A colour centre with 10 nuclei, in a field

An electron spin 1/2 has H = 60 Sᶻ + Σ A S·I (model values, MHz) with 1 × ²⁹Si (I = 1/2, A = 30), 3 × ¹³C (I = 1/2, A = 15), 1 × ¹³C (I = 1/2, A = 4), 2 × ¹³C (I = 1/2, A = −3) and 3 × ¹³C (I = 1/2, A = −10). Bound the lowest energy E at M = Sᶻ + Σ Iᶻ = −7/2, 1/2 and 3/2.

Bounds are rounded outwards (lower ones down, upper ones up), and the pieces' minima and the coefficients in Hψ/ψ are rounded down. Gains and percentages come from the printed bounds.

A star of bonds has no sign problem, so by Perron–Frobenius each group's total spin K is maximal in the lowest state, K = (1/2, 3/2, 1/2, 1, 3/2). Give each a piece A S·K + βSᶻ − μm, with m = Sᶻ + Kᶻ. These sum to H − μM if Σβ = 60 + 4μ, and then E ≥ μM + the sum of their minima. Their lower Breit–Rabi levels are −A/4 − μm − ½√(A²(K+½)² + 2Aβm + β²), or AK/2 ± β/2 − μm in the stretched states m = ±(K+½). With μ = 0, β = (38, 17, 5, 0, 0) gives E ≥ −31.708 − 24.360 − 4.202 − 1.500 − 7.500 = −69.27 at every M.

Barta's bound is E ≥ min Hψ/ψ for any ψ > 0, with the off-diagonal elements made negative. View a group as 2K qubits with n up, and take ψ = Π zⁿ. To the diagonal energy, flip-flops add −Σ|A|z(2K − n)/2 with the electron up, and −Σ|A|n/(2z) with it down.

M = −7/2. The basis state Sᶻ = −1/2, Kᶻ = (1/2, −1/2, −1/2, −1, −3/2) gives E ≤ −(60 + 30×1/2 − 15×1/2 − 4×1/2 + 3×1 + 10×3/2)/2 = −41.75. With μ = −7 the minima are:
  A = 30, β = 24.86, at m = 0: −7.5 − ½√(30² + 24.86²) ≥ −26.981
  A = 15, β = 36.56, at m = −1: −3.75 − 7 − ½√(30² − 1096.8 + 36.56²) ≥ −27.631
  A = 4, β = −4.2, at m = −1 (stretched): 1 + 2.1 − 7 ≥ −3.900
  A = −3, β = −9.47, at m = −3/2 (stretched): −1.5 + 4.735 − 10.5 ≥ −7.265
  A = −10, β = −15.75, at m = −2 (stretched): −7.5 + 7.875 − 14 ≥ −13.625
So E ≥ −26.981 − 27.631 − 3.900 − 7.265 − 13.625 + 24.5 = −54.902. With z = (2.33, 1.32, 0.179, 0.102, 0.275), Hψ/ψ is at least:
  electron up, Σn = 1: −50.189 + 49.95n₁ + 17.4n₂ + 2.358n₃ − 1.347n₄ − 3.625n₅, least at (0, 0, 0, 0, 1): −53.814
  electron down, Σn = 2: −19.25 − 21.438n₁ − 13.182n₂ − 13.174n₃ − 13.206n₄ − 13.182n₅, least at (1, 0, 0, 1, 0): −53.894
So E ≥ −53.894 by Barta. Diagonalizing 18 states certifies [−48.1392, −48.1391], with ⟨Kᶻ⟩ ≈ (0.35, −0.47, −0.50, −1.00, −1.47).

M = 1/2. The basis state Sᶻ = −1/2, Kᶻ = (1/2, 3/2, 1/2, 0, −3/2) gives E ≤ −(60 + 30×1/2 + 15×3/2 + 4×1/2 + 10×3/2)/2 = −57.25. With μ = 0.7 the minima are:
  A = 30, β = 36, at m = 0: −7.5 − ½√(30² + 36²) ≥ −30.931
  A = 15, β = 16, at m = 1: −3.75 − 0.7 − ½√(30² + 480 + 16²) ≥ −24.674
  A = 4, β = 4.8, at m = 0: −1 − ½√(4² + 4.8²) ≥ −4.125
  A = −3, β = 3, at m = −1/2: 0.75 + 0.35 − ½√(4.5² + 9 + 3²) ≥ −1.993
  A = −10, β = 3, at m = −1: 2.5 + 0.7 − ½√(20² + 60 + 3²) ≥ −7.629
So E ≥ −30.931 − 24.674 − 4.125 − 1.993 − 7.629 + 0.35 = −69.002. With z = (2, 2, 2.1, 5.2, 1.3), Hψ/ψ is at least:
  electron up, Σn = 5: −95.05 + 45n₁ + 22.5n₂ + 6.2n₃ + 6.3n₄ + 1.5n₅, least at (0, 0, 1, 1, 3): −78.05
  electron down, Σn = 6: −19.25 − 22.5n₁ − 11.25n₂ − 2.953n₃ + 1.211n₄ + 1.153n₅, least at (1, 3, 1, 0, 1): −77.3
So E ≥ −78.05 by Barta. Diagonalizing 72 states certifies [−61.2556, −61.2555], with ⟨Kᶻ⟩ ≈ (0.47, 1.47, 0.50, −0.004, −1.47).

M = 3/2. The basis state Sᶻ = −1/2, Kᶻ = (1/2, 3/2, 1/2, 1, −3/2) gives E ≤ −(60 + 30×1/2 + 15×3/2 + 4×1/2 − 3×1 + 10×3/2)/2 = −55.75. With μ = 1.2 the minima are:
  A = 30, β = 34, at m = 0: −7.5 − ½√(30² + 34²) ≥ −30.172
  A = 15, β = 14, at m = 1: −3.75 − 1.2 − ½√(30² + 420 + 14²) ≥ −24.418
  A = 4, β = 5, at m = 0: −1 − ½√(4² + 5²) ≥ −4.202
  A = −3, β = 5.8, at m = −1/2: 0.75 + 0.6 − ½√(4.5² + 17.4 + 5.8²) ≥ −2.872
  A = −10, β = 6, at m = −2 (stretched): −7.5 − 3 + 2.4 ≥ −8.100
So E ≥ −30.172 − 24.418 − 4.202 − 2.872 − 8.100 + 1.8 = −67.964. With z = (2.05, 2.08, 10.5, 16.4, 1.39), Hψ/ψ is at least:
  electron up, Σn = 6: −149.35 + 45.75n₁ + 23.1n₂ + 23n₃ + 23.1n₄ + 1.95n₅, least at (0, 2, 1, 0, 3): −74.3
  electron down, Σn = 7: −19.25 − 22.318n₁ − 11.106n₂ − 2.191n₃ + 1.408n₄ + 1.402n₅, least at (1, 3, 1, 0, 2): −74.273
So E ≥ −74.3 by Barta. Diagonalizing 58 states certifies [−59.8574, −59.8573], with ⟨Kᶻ⟩ ≈ (0.47, 1.47, 0.50, 0.99, −1.47).

Each bound's distance from the upper end of E's enclosure, relative to that end's gain below the basis state. The last two bounds optimize a log ψ that is quadratic in the n's:
M | gain | pieces | Barta | quadratic, lower | quadratic, upper
−7/2 | 6.3891 | 106% | 90% | −48.1392 (<0.01%) | −48.1391 (<0.01%)
1/2 | 4.0055 | 193% | 419% | −61.71 (11%) | −61.2532 (0.057%)
3/2 | 4.1073 | 197% | 352% | −60.03 (4.2%) | −59.8558 (0.037%)